A moment bootstrap for the attractive Hubbard model on the zigzag ladder at n = 1

Spin-½ electrons move on an infinite one-dimensional lattice. The bonds are of two types:
  α (first neighbours): j–(j+1), with t = 1
  β (second neighbours): j–(j+2), with t = −0.5
Each site has four bonds.

  H = −Σ_bonds t T_ij + Σ_sites U d_i,

with T_ij = Σ_σ (c†_iσ c_jσ + h.c.), n_i = n_i↑ + n_i↓ and d_i = n_i↑ n_i↓. Here U = −4. There is n = 1 electron per site, and e is the ground-state energy per site. Which families of operators raise the lower bound on e most?

Bounds on e are rounded outwards (lower ones down, upper ones up). Gaps and percentages come from the rounded bounds.

For any operators O_a, the matrix ⟨O_a† O_b⟩ is positive semidefinite. The expectation values (moments) of a ground state averaged over the symmetries of H obey this. So the least energy of all symmetric moments that do, and that have the given density, is a lower bound, which a sum of squares certifies. The equation of motion
  [c_2↑, H] = 0.5 [c_0↑ + c_4↑] − [c_1↑ + c_3↑] − 4 n_2↓ c_2↑
suggests which O to try.

Positive density matrices on single bonds, kept throughout, give e ≥ −4.1623. At that optimum the amplitudes g = ⟨c†_i↑ c_j↑⟩ around a site have Σg² = 4 × 0.4743² ≈ 0.900, above Pauli's limit ⟨n↑⟩(1 − ⟨n↑⟩) = 0.500 × 0.500 ≈ 0.250. Operators are taken from windows: those of radius 0 to 2, counted in bonds, around the sites 0 1 2 3 hold 4, 8 and 12 sites. Taking as O every c_i and c†_i in the largest window gives −3.1344. That optimum has Σg² = 2 × 0.2277² + 2 × 0.1667² ≈ 0.159. The site is empty, spin up, spin down or doubly occupied with probabilities 0.4726, 0.0274, 0.0274 and 0.4726, for which Cauchy–Schwarz allows 0.0274(√0.4726 + √0.4726)² ≈ 0.052, so no state has these moments. Adding b_iσ = (2n_i,−σ − 1)c_iσ gives −2.7430. With windows of radius 0, 1 and 2 this bound is −2.8092, −2.7483 and −2.7430.

Upper bounds come from trial states. Uncorrelated sites, filled at random so as to minimize just the on-site terms, have energy −2. A BCS state (on-site pair amplitudes up to 0.39) gives e ≤ −2.5419. Matrix-product states of bond dimension 16, 40 and 100 give e ≤ −2.6063, −2.6106 and −2.6111. A gap is the distance from a lower bound to −2.6111, relative to the energy −2 + 2.6111 = 0.6111 gained over the uncorrelated sites.

Each round now tries every remaining family and keeps the best. One-site operators fill the window of radius 1, and the others that of radius 0, which has 5 bonds. Here a pair i, j is a bond; a triple i, j, k is any three connected sites; l is two bonds from i; ñ_i = n_i − 1; S is the spin. Adjoints and all spin components are included. The 3-site ρ is the density matrix of the sites 0 1 2, 0 1 3 and 0 2 4. A ground state also has ⟨[H, O]⟩ = 0, which is tried for number-conserving O of low degree whose equation needs no new moments. Each entry is the rise of the rounded lower bound, in percent of the distance 0.1319 from −2.7430 to the upper bound, and 0 stands for anything under 0.05.
family | new moments at first | round 1 | round 2 | round 3 | round 4 | round 5 | round 6
{n_i, n_i², S_i, c†_i c_j} | 55 | 16.9 | 0.5 | 0.2 | 0 | 0 | 0
{c_i c_i, c_i c_j} | 23 | 5.4 | 0 | 0 | 0 | 0 | 0
ñ_i c_j | 56 | 44.8 | kept | kept | kept | kept | kept
S_i c_j | 61 | 39.3 | 9.8 | 9.2 | kept | kept | kept
c†_i c_j c_j | 60 | 14.6 | 11.1 | kept | kept | kept | kept
S_i b_j | 61 | 19.6 | 2.2 | 0.6 | 1.4 | 0.8 | 1.1
ñ_i b_j | 56 | 19.6 | 10.7 | 7.1 | 3.3 | 1.7 | kept
c†_i c_j c_k | 229 | 9.9 | 7.8 | 8.3 | 6.3 | kept | kept
ñ_i ñ_j c_k | 157 | 0.9 | 3.9 | 3.6 | 1.4 | 1.0 | 1.3
c_i c_l | 2 | 0 | 0 | 0 | 0 | 0 | 0
3-site ρ | 162 | 24.0 | 2.6 | 2.3 | 1.3 | 0 | 0.4
⟨[H, O]⟩ = 0 | 0 | no equations | no equations | no equations | 1.0 | 0.8 | 0.5
Once ñ_i c_j is in, the gain from ñ_i ñ_j c_k grows from 0.9% to 3.9%. Once S_i c_j is in, the gain from ⟨[H, O]⟩ = 0 grows from 0% to 1.0%. Most of what S_i c_j offered in round 1 is also supplied by ñ_i c_j. Most of what 3-site ρ offered in round 1 is also supplied by ñ_i c_j.

In the ladder each row adds to those above it. The last columns are some uncertified means at one optimum. Sums and limits use their unrounded values.
added | moments | largest matrix | seconds for this solve alone | lower bound | gap | d_i | T_ij on α | T_ij on β | S_i·S_j on α | S_i·S_j on β | Σg² | its Cauchy–Schwarz limit
bonds only | 18 | 4 | <0.1 | −4.1623 | 254% | 0.329 | 1.897 | −1.897 | −0.256 | −0.256 | 0.900 | 0.225
c_i | 27 | 12 | <0.1 | −3.1344 | 86% | 0.473 | 0.911 | −0.667 | −0.041 | −0.029 | 0.159 | 0.052
b_i | 45 | 24 | <0.1 | −2.7430 | 22% | 0.415 | 0.946 | −0.271 | −0.057 | −0.023 | 0.121 | 0.141
ñ_i c_j | 101 | 34 | <0.1 | −2.6839 | 12% | 0.407 | 0.913 | −0.284 | −0.067 | −0.029 | 0.114 | 0.151
c†_i c_j c_j | 165 | 44 | <0.1 | −2.6692 | 9.5% | 0.406 | 0.909 | −0.274 | −0.065 | −0.024 | 0.113 | 0.153
S_i c_j | 237 | 54 | 0.1 | −2.6570 | 7.5% | 0.407 | 0.896 | −0.268 | −0.056 | −0.012 | 0.109 | 0.152
c†_i c_j c_k | 397 | 78 | 0.4 | −2.6487 | 6.2% | 0.406 | 0.892 | −0.267 | −0.057 | −0.012 | 0.108 | 0.153
ñ_i b_j | 503 | 88 | 0.6 | −2.6465 | 5.8% | 0.405 | 0.896 | −0.262 | −0.057 | −0.012 | 0.109 | 0.154
ñ_i ñ_j c_k | 629 | 100 | 0.9 | −2.6448 | 5.5% | 0.404 | 0.899 | −0.259 | −0.057 | −0.012 | 0.109 | 0.155
all the others at once | 767 | 110 | 2 | −2.6427 | 5.2% | 0.403 | 0.910 | −0.245 | −0.059 | −0.011 | 0.111 | 0.157
A spin with four neighbours has Σ_j S_i·S_j ≥ −1.5. In the row 'c_i', a site holds a spin with probability 0.055, which allows −0.083, yet the sum is −0.141. The later rows respect this to 0.01.

From the bound −2.6448 after round 6, leaving out c_i costs 0.0532; b_i costs 0.0234; ñ_i c_j costs 0.0071; c†_i c_j c_k costs 0.0056; c†_i c_j c_j costs 0.0054; S_i c_j costs 0.0044; ñ_i b_j costs 0.0026; ñ_i ñ_j c_k costs 0.0017.

The gap 0.0316 of the best bound splits among the terms of H by the difference of their uncertified means:
term | coefficient per site | mean in the bound | in the best trial state | part of the gap
d_i | −4 | 0.4026 | 0.4039 | −0.005
T_ij on α bonds | −1 | 0.9096 | 0.8928 | 0.017
T_ij on β bonds | 0.5 | −0.2453 | −0.2058 | 0.020

Result: −2.6427 ≤ e ≤ −2.6111, a gap of 5.2%. The best mean-field energy found, −2.5419, is too high by 0.0692 to 0.1008.